A donor with mass ratio 2, m = 1: a short moment bootstrap, with its complete proof

An electron moves at distance r from a charge 1 fixed at the origin, and at distance ρ from the z axis. Its mass is 2 along z and 1 across, so throughout, the z terms of ∇² and of products of gradients are divided by 2. E is the lowest level with angular momentum 1 about the z axis. In the crystal's effective atomic units
  H = −∇²/2 + V, with V = −1/r.
A large variational calculation gives a computed E, which guides the searches but is not used in the proofs. The task is to bound E from both sides without a basis set, by a proof that can be checked by hand.

The configurations are 0 ≤ ρ ≤ r. The lowest state is unique and has no nodes beyond those that its symmetry forces, so it is χ times a function of r and ρ, where χ = x + iy. As ∇²χ = 0, ∇²(χf) = χΔf, where Δf = ∇²f + 2∇χ·∇f/χ. Then
  |∇r|² = 1/2 + ρ²/(2r²), |∇ρ|² = 1, ∇r·∇ρ = ρ/r, Δr = 4/r − ρ²/(2r³), Δρ = 3/ρ.

Let ψ be the lowest state, ⟨X⟩ the mean of X with weight |ψ|², and g = ∇ ln(ψ/χ). For any function f, ⟨f(H − E)⟩ = 0, which after integrating by parts reads
  ⟨f|g|²/2 + f(V − E) − Δf/4⟩ = 0.
For any vector field Y, integrating by parts gives
  ⟨Y·g + div Y/2⟩ = 0,
where div includes the weight |χ|², so that div(h∇v) = ∇h·∇v + hΔv. Here Y and ∇f must stay bounded near the charges, have no jumps, and grow at most like a power, so that no boundary term is left. The bootstrap keeps a few of these identities, forgets that they come from a wave function, and allows any probability distribution of the configuration and of g that satisfies them. The bound is the lowest energy of any allowed distribution. An identity that this distribution already satisfies can't improve it alone. One that it violates may not either, if other distributions tie with it. To prove a bound, add the identities with multipliers, so that f and Y become sums, and κ multiplies the virial theorem, ⟨|g|²/2 − V′/2⟩ = 0, where V′ is the derivative of V with respect to a dilation, which multiplies each term by its degree in length. Completing the square in g gives
  ⟨f(V − E) − κV′/2 − Δf/4 + div Y/2 − |Y|²/(2(f + κ))⟩ ≤ 0, provided that f ≥ 0 and f + κ ≥ 0.
So if the function in these brackets is nowhere negative with E₀ in place of E, then (E − E₀)⟨f⟩ ≥ 0, and E ≥ E₀. “Proved” means that this was verified rigorously for all configurations by Bernstein subdivision. Proved bounds are rounded outwards, the window comes from the printed bounds, and its percentage is rounded up. Limits are for ε → 0⁺, and a vanishing probability can still add to a mean that is large there. The distributions are rounded, so they meet even the kept identities only to within about 3% of their terms.

Each round scans a list of 11 simple identities for single additions, taking each f with its matching Y. It also looks for groups, by adding all the identities up to some degree and, if they gain, dropping the least useful in turn. It sets aside additions that gain too little, are numerically doubtful, or would bring more than 6 new identities or 12 in all. Of the rest it keeps the one with the largest estimate of ln(old gap/new gap)/(n + 1), even if another has a better bound. Here n is the number of identities added, and the gap is to the computed E. Any other additions shown are picked afterwards, and only if their bounds are worse and don't nearly tie. The tests on the distributions also come afterwards, and play no part in the choice.

Start with (1) and (2):
  (1) f = 1: ⟨|g|²⟩/2 − ⟨1/r⟩ − E = 0.
  (2) Y = ∇r: ⟨∇r·g⟩ + 2⟨1/r⟩ − ⟨ρ²/r³⟩/4 = 0.
With f = 1 and Y = 0.572∇r, E ≥ −0.164 is proved.
The allowed distribution with the lowest energy is about this one (computed), which no wave function has:
  probability 0.65 at r = 2, ρ = 2 (perpendicular to the axis), with g = −0.572∇r
  probability 0.35 at r = 1/ε, ρ = 1/ε (far away, perpendicular to the axis), with g = −0.572∇r

Round 1. Some of the candidate identities, tested on this distribution with E = −0.164:
  (3) Y = ρ∇ρ: ⟨ρ∇ρ·g⟩ + 2 = 0.
    Here the left side tends to −∞.
  (4) f = r: ⟨r|g|²⟩/2 − ⟨1/r⟩ + ⟨ρ²/r³⟩/8 − 1 − E⟨r⟩ = 0.
    Here the left side tends to +∞.
  (5) Y = r∇r: ⟨r∇r·g⟩ + 9/4 = 0.
    Here the left side tends to −∞.
  (6) The virial theorem, from ⟨[H, G]⟩ = 0 for the generator G of dilations: ⟨|g|²⟩/2 − ⟨1/r⟩/2 = 0.
    Here the left side is 0.164 − 0.163 ≈ 0.001.
Adding identities to those kept so far would give (computed):
  (3), (4) and (5): E ≥ −0.1576
  (6): no gain (meaning under about 1% of what is left to gain)
Keep (3), (4) and (5). Leaving one of them out would give, for example (computed):
  (3) and (4) alone: no gain
  (4) and (5) alone: no gain
With none left out, the optimum is near f = 1 + 0.47r and Y = (0.819 + 0.373r)∇r − 0.109ρ∇ρ.
The search goes on, and adds identities in two more rounds. A short proof is then sought for each round in turn, from the last back, and this is the latest round that gives one. The best bound proved along the way, by Bernstein subdivision, is E ≥ −0.1474, with f = 1 + 0.0044r + 0.0111r² and Y = (0.574 + 0.14r − 0.008r²)∇r + (0.014rρ − 0.134ρ)∇ρ.

For a short proof, settle for E₀ = −0.16. Try larger and larger scales for the multipliers, rounding them to whole numbers one at a time and optimizing the rest again. The shortest proof found has f = 80 + 38r and Y = (67 + 30r)∇r − 9ρ∇ρ. Then
  Δf = 152/r − 19ρ²/r³
  div Y = 268/r − 67ρ²/(2r³) + 99
  |Y|² = (67 + 30r)²/2 + ρ²(67 + 30r)²/(2r²) − 18ρ²(67 + 30r)/r + 81ρ²
  U = f(V − E₀) − Δf/4 + div Y/2 = 16/r − 12ρ²/r³ + 24.3 + 6.08r
No term of f is negative, so it remains to show that 2fU ≥ |Y|². Multiply by D = 50r³, which is positive:
  2DU = 1600r² − 1200ρ² + 2430r³ + 608r⁴
  D|Y|² = 112225r³ + 112225rρ² + 100500r⁴ + 40200r²ρ² + 22500r⁵ − 450r³ρ²
  N = D(2fU − |Y|²) = 128000r² − 96000ρ² + 142975r³ − 157825rρ² + 40480r⁴ − 40200r²ρ² + 604r⁵ + 450r³ρ²
N/(Df²) is lowest near r = 2.8, ρ = 2.8, so try simple squares, including some that are small there, along with factors that can't be negative in any configuration, and choose among them by linear programming:
  N = 40r²(3 − r)²(85 + 13r) + 25(3840 + 6313r + 1608r²)(r² − ρ²) + 1400r² + 870r³ + 84r⁵ + 450r³ρ²
In the final forms, every term is a product of squares and of factors that are nonnegative in the allowed ranges, so N ≥ 0 everywhere, and E ≥ −0.16.

For an upper bound, try ψ = χP exp(−S), with S = αr and P a polynomial. With the parameters optimized (computed), a constant polynomial gives −0.1389.
For one more term in it, eight candidates are tried. The best, and a few of those that do clearly worse, would give:
  r: −0.1389
  ρ²: −0.1412
  r⁴: −0.1389
Keep ρ².

Take S = 3r/4 and P = 17 + ρ². By the variational principle E ≤ ⟨WP² + |∇P|²/2⟩/⟨P²⟩, where ⟨X⟩ is now the mean of X with weight |χ|² exp(−2S). Here
  W = V + ΔS/2 − |∇S|²/2 = 1/(2r) − 3ρ²/(16r³) − 9/64 − 9ρ²/(64r²)
  P² = 289 + 34ρ² + ρ⁴
  |∇P|²/2 = 2ρ²
Averaged over directions with weight |χ|², ρ² → 4r²/5, ρ⁴ → 24r⁴/35 and ρ⁶ → 64r⁶/105. The radial integral has the weight r⁴, with r from 0 to ∞. Every integrand is then a polynomial times an exponential, and ∫rⁿ exp(−kr) = n!/kⁿ⁺¹. This gives ⟨1/r⟩ = 3/8, ⟨ρ²/r³⟩ = 3/10, ⟨ρ²/r²⟩ = 4/5, ⟨ρ²/r⟩ = 8/3, ⟨ρ⁴/r³⟩ = 16/7, ⟨ρ⁴/r²⟩ = 64/7, ⟨ρ²⟩ = 32/3, ⟨ρ⁴/r⟩ = 128/3, ⟨ρ⁶/r³⟩ = 1024/27, ⟨ρ⁶/r²⟩ = 16384/81 and ⟨ρ⁴⟩ = 2048/9.
With the exact means, ⟨P²⟩ = 7913/9 and ⟨WP² + |∇P|²/2⟩ ≈ −124.06, which proves E ≤ −0.1411.

Together, −0.16 ≤ E ≤ −0.1411, a window of 0.0189. The continuum for this symmetry starts at 0, so the state is bound, and the window is at most 14% of its binding energy.